Ground state of a quantum tree with four Dirichlet ends

The wires are AB, CD, CF, EH, HI, AO, BO, GO of length 1; AC, BE, EG, GJ, HO of length 2. On each, the Hamiltonian is −d²/dx². At an end marked O, ψ = 0. At the vertices A to J, ψ is continuous and its outgoing slopes add up to zero. Bound the lowest level λ₁.

Bounds are rounded outwards (lower ones down, upper ones up), and the tabulated energies are rounded up. Gaps come from the printed bounds.

The total length is 18, and cutting AC, CD, CF, GJ or HI would isolate a part from O, so rearrangement onto an interval with one free end gives λ₁ ≥ π²/1296 ≥ 0.00761.

The torsion function w solves −w″ = 1. Its vertex values, named after the vertices, obey Σ(own − neighbour's)/ℓ = Σℓ/2, summed over a vertex's wires, of lengths ℓ:

5A − 2B − C = 4
−2A + 5B − E = 4
−A + 5C − 2D − 2F = 4
−2C + 2D = 1
−B + 4E − G − 2H = 5
−2C + 2F = 1
−E + 4G − J = 5
−2E + 5H − 2I = 4
−2H + 2I = 1
−G + J = 2

So (A, B, C, D, E, F, G, H, I, J) = (44, 38, 104, 109, 62, 109, 44, 58, 63, 64)/10.

wire | ℓ | w, with x from the first end | maximum | ∫w | ∫w²
AB | 1 | 22/5 − x/10 − x²/2 | 22/5 at A | 4.183 | 17.53
AC | 2 | 22/5 + 4x − x²/2 | 52/5 at C | 232/15 | 125.65
BE | 2 | 19/5 + 11x/5 − x²/2 | 31/5 at E | 32/3 | 57.89
CD | 1 | 52/5 + x − x²/2 | 109/10 at D | 161/15 | 115.23
CF | 1 | 52/5 + x − x²/2 | 109/10 at F | 161/15 | 115.23
EG | 2 | 31/5 + x/10 − x²/2 | 6.205 at x = 1/10 | 169/15 | 64.05
EH | 1 | 31/5 + x/10 − x²/2 | 6.205 at x = 1/10 | 73/12 | 37.02
GJ | 2 | 22/5 + 2x − x²/2 | 32/5 at J | 172/15 | 66.45
HI | 1 | 29/5 + x − x²/2 | 63/10 at I | 92/15 | 37.64
AO | 1 | 22/5 − 39x/10 − x²/2 | 22/5 at A | 2.283 | 6.83
BO | 1 | 19/5 − 33x/10 − x²/2 | 19/5 at B | 1.983 | 5.14
GO | 1 | 22/5 − 39x/10 − x²/2 | 22/5 at G | 2.283 | 6.83
HO | 2 | 29/5 − 19x/10 − x²/2 | 29/5 at H | 97/15 | 26.56

For a positive function, the least value of −w″/w is a lower bound (Barta), so λ₁ ≥ 1/max w ≥ 0.09174. As a trial state, w gives λ₁ ≤ ∫w/∫w² ≈ 99.75/682.1, at most 0.1463.

Grounding one more vertex (ψ = 0 there) gives a lowest level of at most λ₂. The new torsion function peaks at 13/2 for A, 9 for B, 206/33 for C, 6.280 for D, 81/8 for E, 6.280 for F, 10.67 for G, 10.48 for H, 10.66 for I and 281/26 for J. With C grounded it has A = 62/33, B = 89/33, D = 1/2, E = 63/11, F = 1/2, G = 140/33, H = 181/33, I = 395/66, J = 206/33 and peaks at J, so Barta gives λ₂ ≥ 0.160.

With more digits, the energy of w is 99.750/682.06 ≈ 0.14625, and its variance is 18/682.06 − 0.14625² ≈ 0.00500. Temple's bound is 0.14625 − 0.00500/(0.16 − 0.14625), which leaves nothing. Each further step solves −v″ = w and replaces w by v. The table gives its energy and variance, and Temple's bound both with λ₂ ≥ 0.16 and with λ₂ ≥ 0.205, which an exact count of levels proves.

step | upper | variance | lower, with 0.16 | with 0.205 | smaller gap/upper | time so far
1 | 0.1463 | 0.00500 | no bound | 0.0611 | 58% | <1 ms
2 | 0.1309 | 0.000772 | 0.1043 | 0.1204 | 8.0% | 3 ms
3 | 0.12464 | 0.000302 | 0.1160 | 0.1208 | 3.1% | 5 ms
4 | 0.1223 | 0.00011 | 0.1193 | 0.1209 | 1.1% | 8 ms

With the bound on λ₂ at 1.68 times the last energy, this converges slowly. On a wire of length ℓ, a solution of energy k² is fixed by its end values, which allows an exact count. The number of levels below k² is Σ⌊kℓ/π⌋ plus the number of negative Gaussian pivots of the vertex matrix with diagonal Σ cot kℓ and off-diagonals −1/sin kℓ.

Here every kℓ is below π, so only the pivots count.

k | pivots, A to J | count
0.3477 | 6.72, 5.43, 6.27, 1.39, 4.70, 0.015, 4.39, 3.55, 0.330, 0.030 | 0
0.3478 | 6.71, 5.43, 6.27, 1.38, 4.69, 0.014, 4.38, 3.50, 0.296, −0.074 | 1

The count alone gives 0.120895 ≤ λ₁ ≤ 0.120965. The iteration's best lower bound is sharper, so in all 0.1209 ≤ λ₁ ≤ 0.120965.